Onsager's bound for 6 line charges in a round harmonic trap

6 classical line charges (or point vortices) move in a plane: 2 of kind A (charge q = 1, stiffness s = 1) and 4 of kind B (charge q = 2, stiffness s = 3). A pair at distance r has the energy −qq′ ln r, and the trap gives each particle qsρ²/2, where ρ is its distance from the centre. A charge 10 of the same sign is fixed at the centre. Enclose the lowest energy E₀.

Bounds are rounded outwards (lower ones down, upper ones up). Percentage gaps come from the printed bounds.

Onsager's idea is to smear each charge over a disc of radius a. By Newton's theorem that can only lower the repulsions, and it adds the self-energy q²(1/8 − ½ ln a). The result is a charged fluid, whose energy is convex in its density, so it can't lie below the fluid's equilibrium.

The fluid. A layer that encloses the charge y balances at ρ² = y/s, and adds (y/2)(1 − ln(y/s)) per unit charge, whose integral is y²(3/8 − ¼ ln(y/s)). Stiffer kinds lie inside, with empty gaps between them.
kind | y | ρ | energy
B | 10 to 18 | 1.826 to 2.449 | −31.033
A | 18 to 20 | 4.243 to 4.472 | −36.953
The total is −67.986.

Smearing also raises a particle's trap energy by (1/4)qsa². The two costs are least at a² = q/s, when the disc has the fluid's density, and then total q²(3/8 − ½ ln a). The table uses the unrounded a.
kind | a | cost each | cost in all
A | 1 | 0.375 | 0.750
B | 0.8165 | 1.90547 | 7.622
Subtracting 8.372 gives E₀ ≥ −76.36.

The best of 300 numerical descents gives −76.36 ≤ E₀ ≤ −71.92. Its particles lie at these ρ:
kind | fluid | crystal | 2a | median distance to the nearest particle of any kind
A | 4.24–4.47 | 2 at 4.21 | 2.00 | 3.31
B | 1.83–2.45 | 4 at 2.10 | 1.63 | 2.65

No two discs overlap in it, so the whole gap is the smeared crystal's energy above the fluid's. Relative to Σq² = 18, the gap is 25%. Other shapes, each at its best size, do no better:
smearing | lower bound | gap
hollow rings | −77.23 | 30%
Gaussian clouds | −76.71 | 27%
discs of one radius, 0.832 | −76.40 | 25%